Bose–Bose mixture on the zincblende lattice at filling 1/2 + 1/2

Each site of the infinite zincblende lattice (the diamond net, with A and B sites alternating) holds any number of bosons a and b, with n = n_a + n_b. An A site (1/2 of all) has 4 neighbours, and a B site has 4 neighbours.
H = −Σ_⟨ij⟩ K_ij + Σ u_i, with K_ij = a_i†a_j + ½b_i†b_j + h.c. and u = 6n_a(n_a − 1) + 6n_b(n_b − 1) + 6n_a n_b, to which B sites add 6n.
Bound e, the lowest energy per site at mean density ⟨n_a⟩ = 1/2 and ⟨n_b⟩ = 1/2.

Bounds and percentage ranges are rounded outwards (lower ends down, upper ends up). Gaps and other percentages come from the printed numbers.

Anderson's bound writes H as a sum of overlapping cluster Hamiltonians h, each at least its lowest level. A chemical potential handles the density: replacing u by v = u − 1.7n_a − 3.1n_b shifts e by −2.4. Each h conserves N = Σ n, so small N can be diagonalized (levels at or near the minimum are rounded down, to certified floors). For the tail of large N, h is bounded by a sum of one-site floors, since K_ij ≤ κ_i + κ_j with κ = n_a + ½n_b, and minimizing over the composition gives u ≥ (9/2)n² − 6n before the shift on B. Of the coefficients of n_a and n_b, the lower is used for n.
A bond, from A to B, has h = −K₁₂ + ¼v₁ + ¼v₂. On |0, ab⟩, |b, a⟩, |a, b⟩, |ab, 0⟩ it is [3.3, −1/2, −1, 0; −1/2, 0.3, 0, −1; −1, 0, 0.3, −1/2; 0, −1, −1/2, 0.3]. For N = 0…3 the lowest levels, with their (N_a, N_b), are 0, −0.9264 (0, 1), −0.9265 (1, 1), 0.177 (1, 2). For whole n the floor is 1.125n² − 2.925n ≥ 2n − 5.35 on A and 1.125n² − 1.425n ≥ 2n − 2.35 on B, so h ≥ 2N − 7.7, which is at least 0.3 from N = 4 on. So e ≥ 2.4 + 2 × (−0.9265) ≥ 0.547.

For the star of bonds around a B site, let h be u − 4.51n_a − 5.47n_b at the centre, plus the mean of u − 4.51n_a − 5.47n_b − 4K over its 4 neighbours. For N = 0…12 the lowest levels, with their (N_a, N_b), are 0, −2.209 (1, 0), −3.974 (2, 0), −5.378 (3, 0), −6.469 (3, 1), −7.17 (2, 3), −7.4535 (3, 3), −7.4536 (3, 4), −7.028 (4, 4), −5.883 (5, 4), −3.771 (5, 5), −1.282 (6, 5), 1.778 (6, 6). For whole n the floor is 4.5n² − 8.51n ≥ 2n − 6.01 on the centre and 1.125n² − 3.6275n ≥ 2n − 6.7575 on each of 4 tips, so h ≥ 2N − 33.04, which is at least −7.04 from N = 13 on. The stars add up to H with u replaced by u − 4.51n_a − 5.47n_b, so e ≥ 4.99 + 1/2 × (−7.4536) ≥ 1.263.

Trial states bound e from above. The best Gutzwiller product of one-site states that was found has probabilities P(0), P(1), … ≈ 0.025, 0.553, 0.401, 0.021, <0.001, … with |⟨a⟩| = 0.65 and |⟨b⟩| = 0.47 on A, and 0.463, 0.493, 0.043, 0.001, <0.001, … with |⟨a⟩| = 0.59 and |⟨b⟩| = 0.36 on B. From its unrounded amplitudes, on-site energy 3.478 and hopping −1.869 give e ≤ 1.609. Products of clusters of 2 sites, holding 1/4 of the bonds, give 1.580. Those of 3 sites, holding 1/3 of the bonds, give 1.570.

In the table, a cluster's bonds first have equal weights within a class, each with its share of its ends. Then each u, n_a, n_b and bond gets its own weight. The chemical potential is optimized for every entry. Sectors up to the listed N are certified one by one, on symmetric states, which hold the lowest level by Perron–Frobenius. Gaps from the reweighted bounds to 1.570 are relative to T = 1.88, the size of the hopping energy in the cluster product.
clusters | sites | N ≤ | states in the largest sector | e ≥ (equal) | e ≥ (reweighted) | gap | seconds
bonds | 2 | 18 | 100 | 0.547 | 0.547 | 54% | 0.7
pairs of adjacent bonds | 3, 3 | 7 | 78 | 1.021 | 1.047 | 28% | 0.7
stars | 5, 5 | 12 | 2524 | 1.246 | 1.263 | 16% | 9

Once averaged over the lattice's symmetries, a state has the same ⟨n⟩, ⟨u⟩ and ⟨K⟩ throughout each class, and reweighting exploits that. The optimum of the equally weighted stars has these uncertified averages:
part | averages | its best share of the class's u or K
α: 1 A site of degree 4 | ⟨n⟩ = 1.45, ⟨u⟩ = 3.28 | 0.02
β: 4 B sites of degree 1 | ⟨n⟩ = 0.62, ⟨u⟩ = 4.07 | 0.01
4 bonds α–β | ⟨K⟩ = 1.18 | 0.01
γ: 1 B site of degree 4 | ⟨n⟩ = 0.57, ⟨u⟩ = 3.74 | 0.99
δ: 4 A sites of degree 1 | ⟨n⟩ = 1.36, ⟨u⟩ = 2.40 | 0.98
4 bonds γ–δ | ⟨K⟩ = 0.95 | 0.99
After reweighting, and leaving out any cluster whose bonds get almost no weight, ⟨u⟩ = 2.81 on A sites, ⟨u⟩ = 3.98 on B sites and ⟨K⟩ = 1.07 on bonds. Leaving the weights of n, of u or of the bonds unoptimized gives 1.257, 1.257 or 1.258. With all weights free, also making equivalent sites agree on every P(n) up to n = 4 adds nothing visible. Thus 1.263 ≤ e ≤ 1.570, and the Gutzwiller bound is too high by 2.0% to 19% of T.

With the hopping scaled by s, using reweighted pairs of adjacent bonds:
s | e ≥ | Gutzwiller e ≤
1/4 | 2.587 | 2.729
1/2 | 2.118 | 2.414
3/4 | 1.602 | 2.046
5/4 | 0.461 | 1.116
3/2 | −0.151 | 0.579
2 | −1.435 | −0.589
As e is concave in s, the true hopping energy at s = 1 is at least (−1.435 − 1.57)/1 = −3.005 and at most (1.57 − 2.587)/0.75 = −1.356.